A ground-state bootstrap for the quantum East model

Each site n ∈ ℤ has a spin ½, with Pauli matrices Xₙ, Yₙ, Zₙ, and

H = Σₙ [−Xₙ + ZₙXₙ₊₁ − 0.5 Zₙ].

Without a trial state, bound ⟨ZₙZₙ₊₂⟩ and the energy per site, e, in every translation-invariant ground state.

Bounds are rounded outwards (lower ones down, upper ones up). Widths and percentages come from the printed bounds.

A ground state is stationary and no local operator A can lower its energy, so ⟨[H, A]⟩ = 0 and ⟨A†[H, A]⟩ ≥ 0. Here

[H, Xₙ] = 2i(−0.5Yₙ + YₙXₙ₊₁),
[H, Yₙ] = 2i(0.5Xₙ − Zₙ + Zₙ₋₁Zₙ − XₙXₙ₊₁),
[H, Zₙ] = 2i(Yₙ − Zₙ₋₁Yₙ).

A semidefinite program over locally translation-invariant density matrices on three spins gives only ⟨ZₙZₙ₊₂⟩ ≥ −1. Each line adds one equation, or the real part of one inequality, rescaled and with its strings translated to the origin. It was picked for its gain and brevity, from up to 12 violated ones tried at that step. Its value at the previous optimum and the program's new bound follow.
- A = 2Y₁ + 2iZ₁ + iX₁X₂: ⟨12X₁ + 11Z₁ − X₁X₂ + Y₁Y₂ − 16Z₁X₂ − 2Y₁Y₂X₃ + 2Z₁Z₂X₃⟩ ≥ 12 (was 0.00), and now ⟨ZₙZₙ₊₂⟩ ≥ −0.652.
- A = X₁Y₂ + iX₁Z₂: ⟨4X₁ + 3Z₁ − 4Z₁X₂⟩ ≥ 4 (was 3.23), and now ⟨ZₙZₙ₊₂⟩ ≥ −0.269.
- A = Y₁: ⟨X₁ − 2Z₁ − 2X₁X₂ + 2Z₁Z₂⟩ = 0 (was −0.39), and now ⟨ZₙZₙ₊₂⟩ ≥ −0.175.
- A = X₁Y₂: ⟨X₁X₂ − 2X₁Z₂ − Y₁Y₂ − 2X₁X₂X₃⟩ = 0 (was −0.10), and now ⟨ZₙZₙ₊₂⟩ ≥ −0.165.

Starting afresh from ⟨ZₙZₙ₊₂⟩ ≤ 1:
- A = 2Y₁ + iZ₁ + iX₁X₂: ⟨16X₁ + 14Z₁ − X₁X₂ + Y₁Y₂ − 24Z₁X₂ − 2Y₁Y₂X₃ + 2Z₁Z₂X₃⟩ ≥ 16 (was 0.00), and now ⟨ZₙZₙ₊₂⟩ ≤ 0.914.
- A = 2X₁Y₂ + 2iX₁Z₂ + Y₁Z₂: ⟨16X₁ + 5Z₁ − 10Z₁X₂⟩ ≥ 12 (was 3.77), and now ⟨ZₙZₙ₊₂⟩ ≤ 0.738.
- A = X₁Y₂ + iX₁Z₂: ⟨4X₁ + 3Z₁ − 4Z₁X₂⟩ ≥ 4 (was 3.34), and now ⟨ZₙZₙ₊₂⟩ ≤ 0.498.
- A = Z₁Y₂X₃: ⟨2Y₁Y₂X₃ + Z₁X₂X₃ − Z₁Y₂Y₃ − 2Z₁Z₂X₃⟩ = 0 (was 0.73), and now ⟨ZₙZₙ₊₂⟩ ≤ 0.400.

Starting afresh from e ≤ 1.625:
- A = 2Y₁Y₂ + Z₁X₂ + 2iZ₁Y₂: ⟨46X₁ + 37Z₁ − 16X₁X₂ − 16X₁Z₂ − 44Z₁X₂ − 8X₁X₃ − 8Z₁Z₃ + 16X₁Z₂X₃ + 8Z₁X₂Z₃⟩ ≥ 20 (was −121.12), and now e ≤ 0.191.
- A = Y₂ + 2X₁Y₂ + iX₁Z₂: ⟨4X₁ + 5Z₁ + 4X₁X₂ + 2X₁Z₂ − 8Z₁X₂ − 4X₁Z₂X₃⟩ ≥ 4 (was −5.41), and now e ≤ −0.241.
- A = Z₂ + 2iX₁Y₂ − 2X₁Z₂: ⟨13X₁ + 6Z₁ − 4X₁X₂ − 9Z₁X₂⟩ ≥ 8 (was 0.02), and now e ≤ −0.575.

The state may be averaged over complex conjugation and over the Pauli strings that commute with H, which settles many equations. With the remaining ones that fit the window (for single strings A within it), and the inequalities of all A on k adjacent spins, the bounds are as follows. Widths are those of e, relative to the estimate |e| ≈ 1.11747 from the trial state below.

spins | k | equations | ⟨ZₙZₙ₊₂⟩ | e | width / |e| | time
3 | 2 | 7 | −0.003 to 0.200 | −1.122 to −1.078 | 3.9% | 0.1 s
4 | 3 | 28 | 0.153 to 0.185 | −1.11754 to −1.11733 | 0.019% | 0.6 s
5 | 3 | 121 | 0.1540 to 0.1567 | −1.11754 to −1.11746 | 0.0072% | 3 s
6 | 3 | 496 | 0.15638 to 0.15666 | −1.11749 to −1.11747 | 0.0018% | 48 s

A matrix-product state of bond dimension 16 has ⟨ZₙZₙ₊₂⟩ = 0.1565 and proves e ≤ −1.11747. On five spins:

conditions | ⟨ZₙZₙ₊₂⟩
equations only | −0.384 to 1
equations, k = 1 | −0.346 to 1
equations, k = 2 | 0.1501 to 0.1581
equations, k = 3 | 0.1540 to 0.1567
e ≤ −1.11747 only | 0.146 to 0.162
equations, k = 3, e ≤ −1.11747 | 0.1540 to 0.1567

The interval from commutators, of width 0.0027, is 5.9 times narrower than the one from the trial energy, of width 0.016. Without a trial state, the best bounds are 0.15638 ≤ ⟨ZₙZₙ₊₂⟩ ≤ 0.15666 and −1.11749 ≤ e ≤ −1.11747. They come from the first table's row for six spins. The programs' certificates are not printed.